Branching on symmetry in a 2-RDM bound: 8 electrons in 6 orbitals of dihydroxycarbene with its C–O3 bond stretched to 2.05 Å

Dihydroxycarbene (CH₂O₂, SMILES O[C]O, with its heavy atoms numbered from the left), with its C–O3 bond stretched from 1.29 to 2.05 Å. Bond lengths in Å: O1–C 1.29. We keep 8 electrons in 6 localized RHF/6-31G orbitals, and freeze the other 16. Filled in the mean field: 1 = σ(C–O3), 2 = π(O1–C), 3 = p(O3), 4 = sp(C). Empty: 5 = π*(O1–C), 6 = σ*(C–O3).

H = Σ h_pq E_pq + ½ Σ (pq|rs)(E_pq E_rs − δ_qr E_ps), where E_pq = a_p†a_q + b_p†b_q, and a and b annihilate up and down electrons. Our bounds are for this finite model, defined by these rounded integrals, with h_pq = h_qp, (pq|rs) = (qp|rs) = (rs|pq) and all others zero. Repulsion integrals under 3 were replaced by their mean field. All energies are in millihartree.
h11 = −3462, h22 = −2883, h33 = −3171, h44 = −3076, h55 = −2828, h66 = −3013, h14 = −133, h16 = 126, h23 = −16, h25 = 126, h35 = −39, h46 = −146
(11|11) = 639, (11|22) = 245, (11|33) = 584, (11|44) = 336, (11|55) = 333, (11|66) = 466, (22|22) = 688, (22|33) = 188, (22|44) = 333, (22|55) = 436, (22|66) = 350, (33|33) = 743, (33|44) = 245, (33|55) = 249, (33|66) = 386, (44|44) = 665, (44|55) = 547, (44|66) = 505, (55|55) = 573, (55|66) = 479, (66|66) = 536
(13|13) = 42, (14|14) = 20, (15|15) = 8, (16|16) = 140, (24|24) = 11, (25|25) = 91, (26|26) = 6, (35|35) = 13, (36|36) = 12, (45|45) = 93, (46|46) = 75, (56|56) = 24
(11|14) = 22, (11|16) = −125, (11|25) = −35, (11|35) = 33, (11|46) = 55, (22|16) = 65, (22|23) = −7, (22|25) = 128, (22|35) = −24, (22|46) = −17, (33|14) = 9, (33|16) = −173, (33|23) = −6, (33|25) = −22, (33|35) = 67, (33|46) = 43, (44|14) = −8, (44|16) = 116, (44|23) = 9, (44|25) = −86, (44|35) = −32, (44|46) = −10, (55|14) = 8, (55|16) = 103, (55|23) = 7, (55|25) = −53, (55|35) = −33, (55|46) = 5, (66|14) = 12, (66|16) = 38, (66|23) = 4, (66|25) = −52, (66|35) = −6, (66|46) = 22
(12|15) = −3, (12|56) = −4, (13|36) = −19, (13|45) = −8, (13|56) = −7, (14|16) = 6, (14|46) = 36, (15|26) = −4, (15|36) = −4, (15|45) = 8, (15|56) = 12, (16|23) = 5, (16|25) = −17, (16|35) = −35, (16|46) = −8, (23|25) = −7, (24|34) = 3, (24|45) = −31, (25|35) = 4, (25|46) = −7, (26|56) = −7, (34|45) = −10, (35|46) = 3, (45|56) = 8

We want a narrow window on the energy E of the lowest singlet. Does symmetry help more than further positivity conditions? The variational 2-RDM (two-electron reduced density matrix) lower bound, or bootstrap, is a semidefinite program. Its unknowns are the one- and two-body moments (expectation values), and it minimizes ⟨H⟩ under conditions that the true state meets. The moments that it finds, the minimizer, need not be those of any state. They can be taken real, and averaged over spin rotations and the changes of orbitals' signs that leave H unchanged. We start with the sum rules ⟨N⟩ = 8, ⟨E_pq N⟩ = 8⟨E_pq⟩ and ⟨S²⟩ = 0, and with ⟨O†O⟩ ≥ 0 for every O that removes two electrons (the P condition), adds two (Q) or moves one (G). Our plan from the start is to branch on a symmetry. In the first step we compare that with some cheap conditions, and then we set a target for the gap. At each later step we try further conditions, going on to larger ones, up to a limit, if none gains much. We shortlist them by their results, and from that list keep the cheapest that meets the target, or else the cheapest that gains at least half as much as the best.

For orbital 1, say, α1 = a1†a1, β1 = b1†b1, α1′ = 1 − α1, n1 = E11, m1 = 2 − n1, S1 is its spin, and z1, s1 and d1 project on zero, single and double occupation. A configuration lists the number of electrons in each orbital. The upper bound comes from a trial state, here the lowest singlet eigenvector, at −14923.590. Its main configurations, with their weights rounded down, are 222200 93.2%, 022202 1.9%, 222020 1.5%, 121211 0.70%, 222002 0.56%, 202220 0.52%. Numbers are computed in floating point unless they are called proved. Proved bounds are rounded outwards. Unproved energies and gains can be off by 1 in their last digit, as we round them so that they add up. Working uses the printed numbers, an expectation value given without working uses the unrounded moments, and a 0 may be a small number rounded.

Step 1. P, Q and G give −14925.840, which leaves a gap of 2.250. We show a few of the moments, rounded, in units of 10⁻⁴. We mostly pick ones that differ a lot from the trial state's, or that a test below depends on.
moment | meaning | trial state | minimizer
m1m4 | holes in σ(C–O3) times holes in sp(C) | 49 | 200
m1n5 | holes in σ(C–O3) times electrons in π*(O1–C) | 117 | 267
m1n6 | holes in σ(C–O3) times electrons in σ*(C–O3) | 979 | 1044
n5n6 | electrons in π*(O1–C) times electrons in σ*(C–O3) | 133 | 407
S5·S6 | spin correlation of π*(O1–C) and σ*(C–O3) | −9 | −39
E61² | a pair from σ(C–O3) to σ*(C–O3) | −2705 | −2759
E64² | a pair from sp(C) to σ*(C–O3) | −1492 | −1772
Against the trial state, the minimizer changes the terms of H that move no electrons by +3.73. Among the others, it saves most on moving a pair from sp(C) to σ*(C–O3) (−2.10), then a pair from σ(C–O3) to σ*(C–O3) (−0.76), then an electron from sp(C) to σ*(C–O3) (−0.76).
With K = n5 + n6 electrons excited, ⟨K(K − 1)⟩/⟨K⟩ would be 1 for double excitations alone. It is 1.01 in the trial state and 1.36 in the minimizer, whose excitations come in larger bunches.

To find the numbered tests, we scan thousands of simple inequalities at the minimizer, and pick a few that it breaks, favouring short ones with a large estimated gain.

Erdahl's T1 condition is ⟨O†O + OO†⟩ ≥ 0 for any sum O of products of three annihilators. The three-body terms cancel.
(1) This tests the amplitude for moving a pair from sp(C) to σ*(C–O3) with the T1 operators u = a1a6b6, v = a1a4b4 and w = a1b1a4, writing (u,v) for ⟨u†v + vu†⟩.
(u,u) = ⟨α1α6β6 + α1′α6′β6′⟩ = ⟨½ m1 + d6 − ½ m1n6⟩ = ½(574) + 306 − ½(1044) = 71
(v,v) = ⟨α1α4β4 + α1′α4′β4′⟩ = ⟨1 − ½ m1 − m4 + z4 + ½ m1m4⟩ = 10000 − ½(574) − 534 + 248 + ½(200) = 9527
(w,w) = ⟨α1β1α4 + α1′β1′α4′⟩ = ⟨1 − m1 − ½ m4 + z1 + ½ m1m4⟩ = 10000 − 574 − ½(534) + 213 + ½(200) = 9472
(u,v) = ⟨a6†b6†b4a4⟩ = ⟨½ E64²⟩ = ½(−1772) = −886
(u,w) = ⟨−a6†b6†b1a4⟩ = ⟨−½ E61E64⟩ = −½(599) = −299.5
(v,w) = ⟨−b4†b1 + b4†b1α1′ + b4†b1α4′⟩ = ⟨−½ E41 + ½ m4E41 + ½ E41m1⟩ = −½(193) + ½(79) + ½(104) = −5
For O = 20u + 2v + w, (O,O) = 400(71) + 4(9527) + 9472 + 80(−886) + 40(−299.5) + 4(−5) = −6900, which is impossible. The trial state gives 3605.

Braces limit O to some orbitals. Three sets in braces give the orbitals for each of O's three factors. Doublet or quartet limits O to that spin.
A condition's cost is its number of Lagrange multipliers: one for an equation or inequality, and r(r + 1)/2 for each spin block with r rows, which makes 2034 for P, Q and G. Its least eigenvalue is that of its matrix at the current minimizer, in the moments' units, with a row for each distinct product of operators. Its gain is the rise in the bound when we add it and solve again.
To search for good orbitals for a type of condition, we estimate the gains of many choices, solve with up to three of the most promising, and list the best. Other candidates may just take the orbitals of a numbered test. In all we solve with 7 conditions, and list 5.
condition | cost | least eigenvalue | gain
(1) with any coefficients | 6 | −21 | 0.069
T1 on {1}{4,6}{1,4,6} | 22 | −24 | 0.091
T1 on {1,6}{1,4,5}{4,5,6} | 181 | −38 | 0.231
quartet T1 | 210 | 0.08 | 0.000
T1 on {1,4,5,6} | 220 | −48 | 0.242

Now consider symmetry. Every term of H changes the number of electrons in {1,4,6} by an even amount, so an eigenstate can be taken to have a definite parity there, which is that of the number of singly occupied orbitals.
{1,4,6} is even in the trial state, which requires four inequalities. The minimizer does worst on −s1 + s4 + s6 ≥ 0, with ⟨−s1 + s4 + s6⟩ = −148 + 39 + 118 = 9, which passes this test.

We can ask that a few orbitals have a positive reduced density matrix, with only the electron numbers and spins that the other orbitals can complete. Its higher moments are new unknowns, shared with any other condition on those orbitals.
We can add the density matrix of such a set with both parities, or branch: solve once with only its even states and once with only its odd ones, and take the lower of the two bounds.
orbitals | both parities | even | odd | gain
{1,4,6} | −14925.486 | −14925.406 | −14736.212 | 0.434
As planned, we branch on {1,4,6}, which gains more than the best of the conditions above, though we put a low cap on their cost. The density matrix with both parities already gives 0.354 of that gain. Adding all of T1 instead would gain 0.867 at a cost of 2695. The odd branch is already above the trial state, so only the even one needs more work, and its gap is 1.816. We set a target of 0.3. From now on, a density matrix keeps only the states that can occur in that branch.

Step 2.
moment | meaning | trial state | minimizer
d5 | π*(O1–C) doubly occupied | 220 | 248
m3m4 | holes in p(O3) times holes in sp(C) | 13 | 87
n5n6 | electrons in π*(O1–C) times electrons in σ*(C–O3) | 133 | 286
S4·S5 | spin correlation of sp(C) and π*(O1–C) | 1 | 19
E64² | a pair from sp(C) to σ*(C–O3) | −1492 | −1734
⟨K(K − 1)⟩/⟨K⟩ is 1.22, against 1.01 in the trial state.

(2) An odd number of electrons in π(O1–C) and p(O3) leaves a net spin. With Y = m2 + m3 − 1 and T = S2 + S3 + 2 S5, Y + 2Tz is odd, so its square is at least 1, and averaging over rotations gives 3Y² + 4T² ≥ 3.
⟨Y²⟩ = ⟨1 − m2 − m3 + 2 z2 + 2 z3 + 2 m2m3⟩ = 10000 − 144 − 181 + 2(60) + 2(6) + 2(2) = 9811
⟨T²⟩ = ⟨¾ s2 + ¾ s3 + 3 s5 + 2 S2·S3 + 4 S2·S5 + 4 S3·S5⟩ = ¾(23) + ¾(169) + 3(153) + 2(−1) + 4(−13) + 4(−111) = 105
⟨3Y² + 4T² − 3⟩ = 3(9811) + 4(105) − 30000 = −147, which is impossible. The trial state gives 35. Mixing in 147/182 ≈ 81% of the trial state would repair it, so alone it can close at most that much of the gap.

(3) The spin of π*(O1–C) can couple to sp(C) only while that holds one electron, and S4·S5 is −¾ in a singlet and ¼ in a triplet. So S4·S5 ≤ ¼ s4.
⟨¼ s4 − S4·S5⟩ = ¼(42) − 19 = −8.5, which is impossible. The trial state gives 9.6. So alone it can close at most 8.5/18.1 ≈ 47% of the gap.

T2 is like T1, but for products of a creator followed by two annihilators. A density matrix has a row for each allowed state. Higher moments are chosen to make the least eigenvalue as large as possible, even where kept conditions share them.
We solve with 18 conditions, and list 11.
condition | cost | least eigenvalue | gain
(3) alone | 1 | – | 0.046
(2) alone | 1 | – | 0.015
(3) for every choice of orbitals | 30 | – | 0.046
quartet T2 on {3,4,5} | 45 | −9.2 | 0.032
(2) for every choice of orbitals | 60 | – | 0.015
T2 on {1,4}†{2,5}{4,6} | 172 | −21 | 0.123
T1 on {3,5}{1,4,6}{1,4,6} | 192 | −20 | 0.136
quartet T1 | 210 | 0.37 | 0.000
T1 on {1,4,5,6} | 220 | −11 | 0.055
density matrices of {1,4,5}, {2,4,6} and {3,4,5} | 240 | −3.0 | 0.368
T2 on {1,4,6}†{2,5}{4,6} | 378 | −26 | 0.287
We keep the density matrices of {1,4,5}, {2,4,6} and {3,4,5}, and the gap falls to 1.448.

Step 3.
moment | meaning | trial state | minimizer
m3 | holes in p(O3) | 141 | 175
n5 | electrons in π*(O1–C) | 587 | 645
n5n6 | electrons in π*(O1–C) times electrons in σ*(C–O3) | 133 | 246
E61 | an electron from σ(C–O3) to σ*(C–O3) | 459 | 458
E64² | a pair from sp(C) to σ*(C–O3) | −1492 | −1648

T2′ extends T2 by letting each of its two squares add its own single annihilators, on any of the same orbitals, to O.
We solve with 22 conditions, and list 10.
condition | cost | least eigenvalue | gain
T2 on {1,2} | 39 | 7.0 | 0.000
quartet T2 on {2,3,5} | 45 | −0.19 | 0.000
density matrix of {1,4,5,6} | 159 | −2.7 | 0.624
T2 on {2}†{1,2,5}{4,5,6} | 189 | −4.4 | 0.103
T1 on {1,4,5,6} | 220 | −1.7 | 0.003
T2 on {1,4,6}†{2,5}{4,6} | 378 | −8.3 | 0.098
T1 on {1,4,6}{2,5,6}{2,4,5,6} | 616 | −7.4 | 0.056
T1 on {1,2,4,5,6} | 875 | −15 | 0.099
T1 on {1,4,6}{1,4,5,6}{2,3,4,5,6} | 1411 | −10 | 0.115
T2′ on {2,4}†{1,5,6}{1,2,4,5,6} | 1549 | −9.2 | 0.370
The last addition has cut the gain of T1 on {1,4,5,6} from 0.055 to 0.003. We keep the density matrix of {1,4,5,6}, and the gap falls to 0.824.

Step 4.
moment | meaning | trial state | minimizer
m3 | holes in p(O3) | 141 | 164
n5 | electrons in π*(O1–C) | 587 | 620
n5n6 | electrons in π*(O1–C) times electrons in σ*(C–O3) | 133 | 176
E61 | an electron from σ(C–O3) to σ*(C–O3) | 459 | 455
E51E62 | electrons from σ(C–O3) to π*(O1–C) and from π(O1–C) to σ*(C–O3) | −1 | 198
Against the trial state, the minimizer changes the terms of H that move no electrons by +2.40. Among the others, it saves most on moving an electron from σ(C–O3) to σ*(C–O3) (−0.83), then two electrons from σ(C–O3) and π(O1–C) to π*(O1–C) and σ*(C–O3) (−0.36), then a pair from π(O1–C) to π*(O1–C) (−0.26).

We solve with 8 conditions, and list 4.
condition | cost | least eigenvalue | gain
quartet T1 | 210 | 1.6 | 0.000
T1 on {1,2,3,4} | 220 | 9399 | 0.000
quartet T2 on {1,2,4,5,6} | 1275 | −6.3 | 0.230
T2′ on {2,4}†{1,5,6}{1,2,4,5,6} | 1549 | −4.6 | 0.130
We keep quartet T2 on {1,2,4,5,6}, and the gap falls to 0.594.

Step 5.
moment | meaning | trial state | minimizer
m3 | holes in p(O3) | 141 | 164
n5 | electrons in π*(O1–C) | 587 | 615
S3·S5 | spin correlation of p(O3) and π*(O1–C) | −99 | −111
E61 | an electron from σ(C–O3) to σ*(C–O3) | 459 | 451
E64² | a pair from sp(C) to σ*(C–O3) | −1492 | −1529

We solve with 13 conditions, and list 9.
condition | cost | least eigenvalue | gain
quartet T1 | 210 | 1.0 | 0.000
density matrices of {1,2,3,5} and {1,3,4,6} | 318 | −0.78 | 0.123
T2 on {2,3,5}†{2,5}{1,4,6} | 837 | −1.8 | 0.020
T1 on {1,3,4,5,6} | 875 | −1.0 | 0.002
T1 on {1,4,5,6}{1,4,5,6}{2,3,4,5,6} | 1514 | −3.1 | 0.022
all of T1 | 2695 | −7.8 | 0.051
quartet T2 on {1,3,4,5,6}†{1,3,4,5,6}{2,3,4,5,6} | 2850 | −6.3 | 0.148
T2′ on {1,2,3,4}†{2,5,6}{1,3,4,5,6} | 7962 | −9.7 | 0.201
T2 on {1,2,3,4,5,6}†{4,5,6}{1,2,4,5,6} | 9486 | −6.4 | 0.153
We keep the density matrices of {1,2,3,5} and {1,3,4,6}, and the gap falls to 0.471.

Step 6.
moment | meaning | trial state | minimizer
m3 | holes in p(O3) | 141 | 156
n5 | electrons in π*(O1–C) | 587 | 607
S3·S5 | spin correlation of p(O3) and π*(O1–C) | −99 | −106
E61 | an electron from σ(C–O3) to σ*(C–O3) | 459 | 455
E64² | a pair from sp(C) to σ*(C–O3) | −1492 | −1526

condition | cost | least eigenvalue | gain
quartet T1 | 210 | 0.43 | 0.000
density matrices of {1,2,4}, {1,2,6}, {2,3,4} and {2,3,6} | 320 | 0.01 | 0.000
all of T1 | 2695 | −6.8 | 0.036
T2′ on {1,2,3,4}†{2,5,6}{1,3,4,5,6} | 7962 | −5.4 | 0.136
T2 on {1,2,4,5,6}†{1,3,4,5,6}{1,2,3,4,5,6} | 18250 | −5.9 | 0.269
We keep T2 on {1,2,4,5,6}†{1,3,4,5,6}{1,2,3,4,5,6}, and the gap falls to 0.202.

That meets the target. Without branching, the same additions and the density matrix of {1,4,6} with both parities would leave 0.211. For comparison, the even branch would leave 1.138 with all of T1 at a cost of 2695, or 0.037 with all of T2′ at a cost of 30201.

For the conditions that we kept, the Lagrange multipliers write H as a constant plus terms with nonnegative expectation values (a sum-of-squares certificate, too long to print). Rounding them and the trial state, checking in exact arithmetic and rounding the result outwards proves that the odd branch is at least −14736.213, and that −14923.793 ≤ E ≤ −14923.590.
Evaluating the certificate in the trial state shows where the remaining gap is, rounded so as to add up: 0.018 in Q, 0.046 in G, 0.002 in the density matrices of {1,4,5}, {2,4,6} and {3,4,5}, 0.009 in the density matrix of {1,4,5,6}, 0.010 in the density matrices of {1,2,3,5} and {1,3,4,6} and 0.117 in T2 on {1,2,4,5,6}†{1,3,4,5,6}{1,2,3,4,5,6}. The other conditions have under 0.001 each.